Temple and Schur bounds for Cu₄ as a cubane

All 4 sites are Cu²⁺ (s = 1/2). H = Σ J Sᵢ·Sⱼ over 6 bonds (model values, cm⁻¹):
J = 80 on 3–4
J = 70 on 1–2
J = 60 on 1–3, 1–4, 2–4
J = 40 on 2–3
Bound E(S), the lowest energy of total spin S, and find the ground state's spin.

Bounds are rounded outwards (lower ones down, upper ones up), and the terms of Schur's sum are rounded up. Errors and differences come from the printed numbers.

With S(…) summing spins, H is H₀ = 70 S₁·S₂ + 80 S₃·S₄ + 60 S(1,2)·S(3,4) plus V = −20 S₂·S₃. If S(1,2) and S(3,4) have spins a and b, H₀ has Kambe's levels ε = 5 a(a+1) + 10 b(b+1) + 30 S(S+1) − 112.5. Also −20 S₂·S₃ ≥ −20×(1/2)×(1/2) = −5.

By Weyl, a sector's nth level is at least its nth ε − 5; ρ is this bound for n = 2. Its first Kambe state has ⟨H⟩ = η ≥ E, where each bond of V adds J × projection factors × the dot product of the groups it joins. V's squared elements w to other states follow from 6j symbols, and only nonzero ones are listed. Temple gives E ≥ η − Σw/(ρ − η) if η < ρ. The Schur complement gives E ≥ L if L < ρ and Σ w/(ε − 5 − L) ≤ η − L.

S = 1, 3 multiplets: (a, b) = (1, 0) at ε = −42.5, (0, 1) at −32.5, (1, 1) at −22.5.
  η = −42.5 + 0 = −42.5, and ρ = −37.5.
  To (0, 1) at −32.5: w = 20²×1/16 = 25
  To (1, 1) at −22.5: w = 20²×1/8 = 50
  Temple: E ≥ −42.5 − 75/5 ≥ −57.50, worse than Weyl's −47.5.
  Schur: L = −47.51 works, as 25/10.01 + 50/20.01 ≤ 2.498 + 2.499 = 4.997 ≤ 5.01.

S = 0, 2 multiplets: (a, b) = (0, 0) at ε = −112.5, (1, 1) at −82.5.
  η = −112.5 + 0 = −112.5, and ρ = −87.5.
  To (1, 1) at −82.5: w = 20²×3/16 = 75
  Temple: E ≥ −112.5 − 75/25 ≥ −115.50.
  Schur: L = −115.21 works, as 75/27.71 ≤ 2.707 ≤ 2.71.

Diagonalization certifies −45.238 ≤ E(1) ≤ −45.237. Errors from that upper end, relative to η − E ≈ −42.5 + 45.237 = 2.737, with Schur and Ritz keeping the lowest Kambe states exactly:
  Weyl: ≥ −47.5 (83%)
  Temple: ≥ −57.50 (448%)
  1 state: ≥ −47.51 (83%), ≤ −42.5 (100%)
  2 states: ≥ −45.73 (18%), ≤ −44.57 (24%)
Second-order perturbation theory, −42.5 − 25/10 − 50/20 ≈ −47.50, is too low by 83% of η − E.

For other spins Weyl gives E(2) ≥ 92.5 from (1, 1). So S = 0 is lowest, by between −45.238 + 112.5 = 67.262 and −45.237 + 115.21 = 69.973 cm⁻¹.